Do the charges −1, −1 and 1.05 bind at masses 1, 1/4 and 0.1?

In the 3D continuum (ħ = 1), three particles with masses 1, 1/4 and 0.1 and charges −1, −1 and 1.05 have
H = p₁²/2 + 2p₂² + 5p₃² + 1/r₁₂ − 1.05/r₁₃ − 1.05/r₂₃.
E is the bottom of the spectrum at zero total momentum.

Final and intermediate bounds are rounded outwards (lower ones down, upper ones up), with their coefficients rounded in the safe direction. Percentages come from the printed numbers.

1. The threshold. The atom 13 has reduced mass 1/11 and energy −441/8800 and the atom 23 has reduced mass 1/14 and energy −0.039375, so binding means E < −441/8800 ≈ −0.050114. Far away, particle 2 feels −1/(20r), which guarantees some binding but not how much.

2. One exponential. Any state's mean energy bounds E from above. Put r₁₂ = x + y, r₁₃ = x + z, r₂₃ = y + z, with volume r₁₂r₁₃r₂₃ dx dy dz. For the weight exp(−αx − βy − γz), let Π = αβγ. In units of 1/Π³, the overlap (the integral of 1) is 2(α + β + γ)(αβ + αγ + βγ) − 4Π, and the integral of 1/r₁₂ is 2α²β² + (α + β + γ)Π. By parts, ψ = e^(−F) has ⟨p²⟩ = ⟨∇²F⟩/2. Between two exponentials with exponents a, b and a′, b′ at a particle, its p² gives (a + b)(a′ + b′) − (ab′ + a′b)(1 − cos θ), with θ the angle there, and the integral of 1 − cos θ₁ is 4α²(β + γ). Take ψ = exp(−r₁₂/2 − 6r₁₃).
ψ² has (α, β, γ) = (13, 1, 12), Π = 156 and overlap 2·26·181 − 4·156 = 8788. 1/r₁₂ gives 2·13² + 4056 = 4394, 1/r₁₃ gives 2·156² + 4056 = 52728 and 1/r₂₃ gives 2·12² + 4056 = 4344.
Then p₁² gives (1/2)·4394 + 6·52728 = 318565, p₂² gives (1/2)·4394 = 2197 and p₃² gives 6·52728 = 316368. The kinetic energy is (1/2)·318565 + 2·2197 + 5·316368 = 3491033/2 and the net attraction is −4394 + 1.05·52728 + 1.05·4344 = 55531.6.
Multiplying the exponents by λ gives ⟨H⟩ ≤ 198.625λ² − 6.31902λ. At λ ≈ 0.01591, E ≤ −6.31902²/(4·198.625) ≤ −0.050258. That is 0.29% below −441/8800.

3. Two exponentials. Take ψ = φ + 0.8χ, with φ = exp(r₁₂ − 5r₁₃ − 7r₂₃) and χ = exp(−r₁₂ − 8r₁₃).
φ² has (α, β, γ) = (8, 12, 24), Π = 2304 and overlap 2·44·576 − 4·2304 = 41472. 1/r₁₂ gives 2·96² + 101376 = 119808, 1/r₁₃ gives 2·192² + 101376 = 175104 and 1/r₂₃ gives 2·288² + 101376 = 267264.
Then p₁² gives −119808 + 5·175104 = 755712, p₂² gives −119808 + 7·267264 = 1751040 and p₃² gives 5·175104 + 7·267264 = 2746368. The kinetic energy is (1/2)·755712 + 2·1751040 + 5·2746368 = 17611776 and the net attraction is −119808 + 1.05·175104 + 1.05·267264 = 344678.4.
φχ has (α, β, γ) = (13, 7, 20), Π = 1820 and overlap 2·40·491 − 4·1820 = 32000. 1/r₁₂ gives 2·91² + 72800 = 89362, 1/r₁₃ gives 2·260² + 72800 = 208000 and 1/r₂₃ gives 2·140² + 72800 = 112000. The three 1 − cos θ give 18252, 6468 and 32000.
Then p₁² gives 36·32000 + 3·18252 = 1206756, p₂² gives 6·32000 − 7·6468 = 146724 and p₃² gives 96·32000 − 56·32000 = 1280000. The kinetic energy is (1/2)·1206756 + 2·146724 + 5·1280000 = 7296826 and the net attraction is −89362 + 1.05·208000 + 1.05·112000 = 246638.
χ² has (α, β, γ) = (18, 2, 16), Π = 576 and overlap 2·36·356 − 4·576 = 23328. 1/r₁₂ gives 2·36² + 20736 = 23328, 1/r₁₃ gives 2·288² + 20736 = 186624 and 1/r₂₃ gives 2·32² + 20736 = 22784.
Then p₁² gives 23328 + 8·186624 = 1516320, p₂² gives 23328 and p₃² gives 8·186624 = 1492992. The kinetic energy is (1/2)·1516320 + 2·23328 + 5·1492992 = 8269776 and the net attraction is −23328 + 1.05·186624 + 1.05·22784 = 196550.4.
Relative to φ², the other two have the weights 1.6·(576/455)³ ≈ 3.246035 and 0.64·4³ = 40.96. The sums are about 1100860 for the norm, 380027600 for the kinetic energy and 9195978 for the attraction.
Multiplying the exponents by λ gives ⟨H⟩ ≤ 345.210λ² − 8.35344λ. At λ ≈ 0.01210, E ≤ −8.35344²/(4·345.210) ≤ −0.050534.

Result: E ≤ −0.050534. The system is bound by at least 0.050534 − 441/8800 ≥ 0.000420, or about 0.84% of the atom's binding energy. A large basis gives −0.051546 (uncertified), so the proof finds about 29% of the binding.
Step 3's state has ⟨1/r₁₂⟩ ≤ 0.0151, ⟨1/r₁₃⟩ ≈ 0.0934 and ⟨1/r₂₃⟩ ≈ 0.0172. So it stays below −441/8800 while the coefficient of 1/r₁₂ is under 1 + 0.000420/0.0151 ≥ 1.027.

Second case. Three particles with masses 1, 1/4 and 0.1 and charges −1, −0.95 and 1.05 have
H = p₁²/2 + 2p₂² + 5p₃² + 0.95/r₁₂ − 1.05/r₁₃ − 0.9975/r₂₃.

1. The threshold. The atom 13 has reduced mass 1/11 and energy −441/8800 and the atom 23 has reduced mass 1/14 and energy −0.0355359375, so binding means E < −441/8800 ≈ −0.050114. Far away, particle 2 feels −0.0475/r, which guarantees some binding but not how much.

2. One exponential. Take ψ = exp(−r₁₂/2 − 6r₁₃).
ψ² has (α, β, γ) = (13, 1, 12), Π = 156 and overlap 2·26·181 − 4·156 = 8788. 1/r₁₂ gives 2·13² + 4056 = 4394, 1/r₁₃ gives 2·156² + 4056 = 52728 and 1/r₂₃ gives 2·12² + 4056 = 4344.
Then p₁² gives (1/2)·4394 + 6·52728 = 318565, p₂² gives (1/2)·4394 = 2197 and p₃² gives 6·52728 = 316368. The kinetic energy is (1/2)·318565 + 2·2197 + 5·316368 = 3491033/2 and the net attraction is −0.95·4394 + 1.05·52728 + 0.9975·4344 = 55523.24.
Multiplying the exponents by λ gives ⟨H⟩ ≤ 198.625λ² − 6.31807λ. At λ ≈ 0.01590, E ≤ −6.31807²/(4·198.625) ≤ −0.050242. That is 0.26% below −441/8800.

3. Two exponentials. Take ψ = φ + 0.8χ, with φ = exp(r₁₂ − 6r₁₃ − 6r₂₃) and χ = exp(−r₁₂ − 8r₁₃).
φ² has (α, β, γ) = (10, 10, 24), Π = 2400 and overlap 2·44·580 − 4·2400 = 41440. 1/r₁₂ gives 2·100² + 105600 = 125600, 1/r₁₃ gives 2·240² + 105600 = 220800 and 1/r₂₃ gives 2·240² + 105600 = 220800.
Then p₁² gives −125600 + 6·220800 = 1199200, p₂² gives −125600 + 6·220800 = 1199200 and p₃² gives 6·220800 + 6·220800 = 2649600. The kinetic energy is (1/2)·1199200 + 2·1199200 + 5·2649600 = 16246000 and the net attraction is −0.95·125600 + 1.05·220800 + 0.9975·220800 = 332768.
φχ has (α, β, γ) = (14, 6, 20), Π = 1680 and overlap 2·40·484 − 4·1680 = 32000. 1/r₁₂ gives 2·84² + 67200 = 81312, 1/r₁₃ gives 2·280² + 67200 = 224000 and 1/r₂₃ gives 2·120² + 67200 = 96000. The three 1 − cos θ give 20384, 4896 and 32000.
Then p₁² gives 45·32000 + 2·20384 = 1480768, p₂² gives 5·32000 − 6·4896 = 130624 and p₃² gives 96·32000 − 48·32000 = 1536000. The kinetic energy is (1/2)·1480768 + 2·130624 + 5·1536000 = 8681632 and the net attraction is −0.95·81312 + 1.05·224000 + 0.9975·96000 = 253713.6.
χ² has (α, β, γ) = (18, 2, 16), Π = 576 and overlap 2·36·356 − 4·576 = 23328. 1/r₁₂ gives 2·36² + 20736 = 23328, 1/r₁₃ gives 2·288² + 20736 = 186624 and 1/r₂₃ gives 2·32² + 20736 = 22784.
Then p₁² gives 23328 + 8·186624 = 1516320, p₂² gives 23328 and p₃² gives 8·186624 = 1492992. The kinetic energy is (1/2)·1516320 + 2·23328 + 5·1492992 = 8269776 and the net attraction is −0.95·23328 + 1.05·186624 + 0.9975·22784 = 196520.64.
Relative to φ², the other two have the weights 1.6·(10/7)³ ≈ 4.664723 and 0.64·(25/6)³ = 1250/27. The sums are about 1270711 for the norm, 439603400 for the kinetic energy and 10614450 for the attraction.
Multiplying the exponents by λ gives ⟨H⟩ ≤ 345.951λ² − 8.35315λ. At λ ≈ 0.01207, E ≤ −8.35315²/(4·345.951) ≤ −0.050422.

Result: E ≤ −0.050422. The system is bound by at least 0.050422 − 441/8800 ≥ 0.000308, or about 0.61% of the atom's binding energy. A large basis gives −0.051090 (uncertified), so the proof finds about 32% of the binding.
Step 3's state has ⟨1/r₁₂⟩ ≤ 0.0151, ⟨1/r₁₃⟩ ≈ 0.0941 and ⟨1/r₂₃⟩ ≈ 0.0164. So it stays below −441/8800 while the coefficient of 1/r₁₂ is under 0.95 + 0.000308/0.0151 ≥ 0.970.